Bounds on the lowest ²Σu⁺ and ²Σg⁺ levels of three electrons on four charges 3/4 (line with spacings R, 2R and R, R = 2.5 bohr)

Three electrons move in the continuum around fixed point charges: X(1), X(2), X(3) and X(4) lie on a line in that order, with spacings R, 2R and R, where R = 2.5. In atomic units Ĥ = h₁ + h₂ + h₃ + 1/r₁₂ + 1/r₁₃ + 1/r₂₃, with h = −∇²/2 − (3/4)/r_X(1) − (3/4)/r_X(2) − (3/4)/r_X(3) − (3/4)/r_X(4). Energies omit the Coulomb energy among the centres, 2·(9/16)/2.5 + (9/16)/5 + 2·(9/16)/7.5 + (9/16)/10 ≈ 0.769. The point group is D∞h, of whose rotations about the z axis only multiples of 45° are used to sort the states. In each of the sectors ²Σu⁺ (transforming like z) and ²Σg⁺ (totally symmetric), the levels are E₀ ≤ E₁ ≤ …, with each multiplet counted once. Enclose E₀.

Bounds are rounded outwards (lower ones and ρ down, upper ones up). Percentage gaps come from the printed numbers.

The states of h below −0.212 are counted by the eigenvalues above 1 of its Birman–Schwinger kernel. Expanding that in 1540 Sturmians, with a bound on the rest, shows that eigenvalue number 27 is at most 0.986, so there are only 26: 6×σg + 4×σu + 3×πu + 2×πg + δg + δu + φu. Gaussian orbitals |i⟩ approximate those, and πg + σg + πu more allow for correlation. Bounds on their residuals prove h ≥ Σ eᵢ|i⟩⟨i| − 0.212(1 − P), where P projects on all 31. These are the main ones used below, with their radius about the centre of charge, their mean inverse distance from each kind of centre (which shows where they sit) and their e:

orbital | √⟨r²⟩ | ⟨1/r_X(1)⟩ | ⟨1/r_X(2)⟩ | e
1σg | 3.74 | 0.34 | 0.46 | −0.8648
1σu | 4.03 | 0.37 | 0.45 | −0.8436
2σg | 4.43 | 0.37 | 0.32 | −0.6216
2σu | 4.90 | 0.38 | 0.37 | −0.5471
1πu | 4.5 | 0.19 | 0.26 | −0.4733
1δg | 6.2 | 0.15 | 0.18 | −0.3121
1φu | 8.5 | 0.11 | 0.13 | −0.2178

Without repulsion a configuration has its bare energy, the sum of its e. Bazley's projection restores part of the repulsion: by Cauchy–Schwarz, 1/r₁₂ is at least the operator that is (Q r₁₂ Q)⁻¹ on a set Q of orbital pairs and 0 elsewhere. One use of it is to split Ĥ into pairs, as half the sum of hᵢ + hⱼ + 2/rᵢⱼ. Each term is then above −1.424 (³Σu⁺) as a triplet and −1.424 (¹Σg⁺) as a singlet. That gives (3/4)(−1.424 − 1.424) ≥ −2.136 for doublets, which have on average 3/2 pairs of each kind. With the three projected repulsions kept together, a state with an electron outside P is only known to lie above the other two electrons' bound plus that electron's −0.212. That is a ceiling on the bounds, at −1.562 − 0.212 = −1.774 for doublets. With all pairs in Q, the sectors with the lowest bounds are:

sector | lowest configuration | bare | configurations | E₀ ≥
²Σu⁺ | (1σg)² 1σu | −0.8648 − 0.8648 − 0.8436 = −2.5732 | 574 | −1.880
²Σg⁺ | 1σg (1σu)² | −0.8648 − 0.8436 − 0.8436 = −2.5520 | 588 | −1.857
²Πu | (1σg)² 1πu | −0.8648 − 0.8648 − 0.4733 = −2.2029 | 845 | ceiling
²Πg | 1σg 1σu 1πu | −0.8648 − 0.8436 − 0.4733 = −2.1817 | 831 | ceiling
²Δg | (1σg)² 1δg | −0.8648 − 0.8648 − 0.3121 = −2.0417 | 612 | ceiling
²Δu | 1σg 1σu 1δg | −0.8648 − 0.8436 − 0.3121 = −2.0205 | 600 | ceiling
²Φu | (1σg)² 1φu | −0.8648 − 0.8648 − 0.2178 = −1.9474 | 409 | ceiling
²Φg | 1σg 1σu 1φu | −0.8648 − 0.8436 − 0.2178 = −1.9262 | 395 | ceiling
²Σg⁻ | 1σg (1πu)² | −0.8648 − 0.4733 − 0.4733 = −1.8114 | 364 | ceiling
²Σu⁻ | 1σu (1πu)² | −0.8436 − 0.4733 − 0.4733 = −1.7902 | 358 | ceiling

The next bare energies in ²Σu⁺ are 1σg 1σu 2σg at −2.3300, (1σg)² 2σu at −2.2767 and (1σu)² 2σu at −2.2343. The next bare energies in ²Σg⁺ are (1σg)² 2σg at −2.3512, (1σu)² 2σg at −2.3088 and 1σg 1σu 2σu at −2.2555. With Q limited to pairs of the lowest orbitals (27 s in all), the ceiling and the first two levels' bounds are:

orbitals | ²Σu⁺ ceiling | E₀ ≥ | E₁ ≥ | ²Σg⁺ ceiling | E₀ ≥ | E₁ ≥
2 | −1.778 | −2.187 | −2.113 | −1.778 | −2.187 | −2.113
3 | −1.775 | −2.110 | −1.969 | −1.775 | −2.110 | −1.970
4 | −1.774 | −1.968 | −1.902 | −1.774 | −1.969 | −1.901
8 | −1.774 | −1.968 | −1.902 | −1.774 | −1.969 | −1.901
12 | −1.774 | −1.886 | −1.871 | −1.774 | −1.872 | −1.865
18 | −1.774 | −1.884 | −1.821 | −1.774 | −1.862 | −1.820
26 | −1.774 | −1.884 | ceiling | −1.774 | −1.862 | ceiling
28 | −1.774 | −1.883 | ceiling | −1.774 | −1.860 | ceiling
31 | −1.774 | −1.880 | ceiling | −1.774 | −1.857 | ceiling

For a normalized ψ of K symmetrized correlated Gaussians, λ = ⟨Ĥ⟩ is an upper bound and r = (Ĥ − λ)ψ is the residual. If λ < ρ ≤ E₁, then (Ĥ − E₀)(Ĥ − ρ) ≥ 0, which gives Temple's E₀ ≥ λ − ‖r‖²/(ρ − λ). Even with half its kinetic energy, h is certified to stay above −1.34. So with T the electrons' kinetic energy and any s > 0, Ĥ + c ≥ (T + s)/2 for c = 4.02 + s/2. Dividing the product by Ĥ + c discounts the residual's short wavelengths, and gives the weighted bound E₀ ≥ λ − μ(ρ + c)/(ρ − λ) for a certified μ ≥ 2⟨r|(T + s)⁻¹|r⟩. Both norms are rounded up far enough to cover the rounding of λ.

²Σu⁺ has ρ = −1.774, s = 1 and c = 4.52:

K | λ | ‖r‖² | μ | Temple's bound | weighted bound | seconds
4 | −1.800 | 0.345 | 0.0864 | −15.1 | −10.926 | 0.2
8 | −1.837 | 0.264 | 0.0368 | −6.03 | −3.442 | 0.4
16 | −1.854 | 0.208 | 0.0168 | −4.46 | −2.431 | 1.2
32 | −1.860 | 0.133 | 0.00640 | −3.41 | −2.065 | 3.3
64 | −1.8626 | 0.0815 | 0.00211 | −2.783 | −1.9280 | 12
128 | −1.8634 | 0.0454 | 0.000535 | −2.372 | −1.8799 | 49
256 | −1.86364 | 0.0224 | 0.000120 | −2.114 | −1.86732 | 200

In the last row ρ − λ = 0.08964, so the weighted bound subtracts 0.000120·2.746/0.08964 ≤ 0.00368.

²Σg⁺ has ρ = −1.774, s = 1 and c = 4.52:

K | λ | ‖r‖² | μ | Temple's bound | weighted bound | seconds
4 | −1.773 | 0.363 | 0.0864 | no bound | no bound | 0.2
8 | −1.810 | 0.288 | 0.0412 | −9.81 | −4.953 | 0.3
16 | −1.828 | 0.213 | 0.0177 | −5.78 | −2.729 | 0.9
32 | −1.835 | 0.142 | 0.00722 | −4.17 | −2.161 | 3.4
64 | −1.8382 | 0.0845 | 0.00243 | −3.16 | −1.9422 | 13
128 | −1.8391 | 0.0491 | 0.000685 | −2.594 | −1.8680 | 51
256 | −1.83940 | 0.0242 | 0.000150 | −2.210 | −1.84570 | 200

In the last row ρ − λ = 0.06540, so the weighted bound subtracts 0.000150·2.746/0.06540 ≤ 0.00630.

Here are the lower bounds together. In brackets is each one's gap to the best upper bound, relative to the ionization energy (the ion's ground energy, from a separate trial function, less this level's upper bound: −1.560 + 1.863 = 0.303 for ²Σu⁺, −1.560 + 1.839 = 0.279 for ²Σg⁺).

method | ²Σu⁺ | ²Σg⁺
bare | −2.5732 (234%) | −2.5520 (255%)
pairs | −2.136 (90%) | −2.136 (106%)
Bazley, 31 orbitals | −1.880 (5.4%) | −1.857 (6.3%)
Temple | −2.114 (83%) | −2.210 (133%)
weighted | −1.86732 (1.2%) | −1.84570 (2.3%)
E₀ ∈ | [−1.86732, −1.86364] | [−1.84570, −1.83940]

²Σg⁺ − ²Σu⁺ is in [0.01794, 0.02792], and the first row whose bound on ²Σg⁺ proves that order is "Bazley, 31 orbitals". Adding at most 0.769 for the centres puts ²Σu⁺ below −1.094, at least 0.250 below separated centres with one 1s electron on a charge 3/4, one 1s electron on another charge 3/4 and one 1s electron on another charge 3/4 (−9/32 − 9/32 − 9/32 = −0.84375), which is not the only way to break up. The lowest doublet is ²Σu⁺, as the same methods give ²Σg⁺ ≥ −1.84570 and at least −1.774 in every other sector. The last trial functions have these means, which are not bounds (Σ runs over the electrons or their pairs, and equivalent centres are averaged):

state | kinetic energy | r₁₂ | Σ1/rᵢⱼ | Σ1/r_X(1) | Σ1/r_X(2)
²Σu⁺ | 0.857 | 6.40 | 0.618 | 1.072 | 1.153
²Σg⁺ | 0.899 | 6.48 | 0.618 | 1.087 | 1.151